Certified correlations of a spin-½ Heisenberg strip with three sites, two pentagons and two hexagons per cell

Each cell n ∈ ℤ has spins aₙ, bₙ and cₙ of length ½ (ħ = 1), and

H = Σₙ [aₙ·cₙ + aₙ·bₙ₊₁ + bₙ·cₙ₊₁ + bₙ·bₙ₊₁ + cₙ·aₙ₊₂].

Bound the mean of O = aₙ·bₙ, averaged over n, in every ground state, and then other correlations.

Bounds are rounded outwards (lower ones down, upper ones up). Widths come from the printed bounds.

The spectrum of O runs from −0.75 to 0.25. A matrix-product state of bond dimension χ = 48 has energy at most U = −1.5515 per cell. A ground state of H is a trial state for H + tΣₙO, so if that operator's energy is at least L(t), then t⟨O⟩ ≥ L(t) − U.

For t = 2, that operator is the sum of the translates of

K = 0.8 a₁·c₁ + 0.2 a₂·c₂ + a₁·b₂ + b₁·c₂ + b₁·b₂ + c₁·a₃ + 1.85 a₁·b₁ + 0.15 a₂·b₂.

The sectors of K begin at −2.502 for total spin ½, −2.250 for 3/2, −1.149 for 5/2 and 1.75 for 7/2. So ⟨O⟩ ≥ (−2.502 + 1.5515)/2 ≥ −0.476.

Averaged over translations, any state's density matrix on the consecutive sites a₁, b₁, c₁, a₂, b₂, c₂, a₃, b₃, c₃, a₄, b₄ (written a₁…b₄) has equal marginals on its first and last eight spins. Minimizing the energy over all such matrices, at round values of t picked with hindsight from the optimization below, gives:

t | L(t) | ⟨O⟩
−10 | −3.780 | ≤ 0.223
−5 | −2.602 | ≤ 0.211
−2 | −1.978 | ≤ 0.214
0.5 | −1.668 | ≥ −0.233
1 | −1.702 | ≥ −0.151
2 | −2.142 | ≥ −0.296

With t optimized for each side, and shown rounded, the interval closes as follows. Each row rests on separate certificates, which are not printed. Widths are fractions of the operator's spectral range.

best cluster tried of each length, by L(0) | L(0) | best t (lower, upper) | ⟨O⟩ | width | time
a₁…a₃ | −2.285 | 1.757, −75 | −0.446 to 0.25 | 70% | 0.1 s
a₁…b₃ | −2.284 | 1.92, −25.4 | −0.399 to 0.247 | 65% | 0.1 s
a₁…c₃ | −1.862 | 1.302, −8.4 | −0.285 to 0.237 | 52% | 0.3 s
b₁…b₄ | −1.768 | 0.996, −5.4 | −0.181 to 0.225 | 41% | 0.7 s
a₁…b₄ | −1.696 | 0.902, −3.2 | −0.139 to 0.207 | 35% | 2 s

Without any U, a₁…b₄ allows −0.75 to 0.25; with U = −0.87499 (χ = 1), −0.609 to 0.25; with U = −1.056 (χ = 2), −0.541 to 0.25; with U = −1.266 (χ = 4), −0.425 to 0.249; with U = −1.388 (χ = 8), −0.313 to 0.239.

The same method bounds other means. The last two columns, from the density matrix that gives L(0) and from the trial state, are uncertified.

operator | spectral range | proved on a₁…b₄ | width | at L(0) | trial state
aₙ·cₙ | 1 | −0.558 to 0.047 | 61% | −0.196 | −0.218
aₙ·bₙ₊₁ | 1 | −0.563 to 0.009 | 57% | −0.346 | −0.285
bₙ·bₙ₊₁ | 1 | −0.474 to 0.014 | 49% | −0.286 | −0.295
cₙ·aₙ₊₂ | 1 | −0.686 to −0.189 | 50% | −0.521 | −0.468
aₙ·bₙ | 1 | −0.139 to 0.207 | 35% | 0.081 | 0.083
cₙ·aₙ₊₁ | 1 | −0.196 to 0.243 | 44% | 0.097 | 0.114
bₙ·aₙ₊₁ | 1 | −0.191 to 0.179 | 37% | 0.013 | 0.015
aₙ·aₙ₊₁ | 1 | −0.329 to 0.148 | 48% | −0.105 | −0.110
aₙ·cₙ₊₁ | 1 | −0.310 to 0.185 | 50% | −0.011 | 0.002

The signs of ⟨aₙ·cₙ⟩, ⟨aₙ·bₙ₊₁⟩, ⟨bₙ·bₙ₊₁⟩, ⟨aₙ·bₙ⟩, ⟨cₙ·aₙ₊₁⟩, ⟨bₙ·aₙ₊₁⟩, ⟨aₙ·aₙ₊₁⟩ and ⟨aₙ·cₙ₊₁⟩ stay open.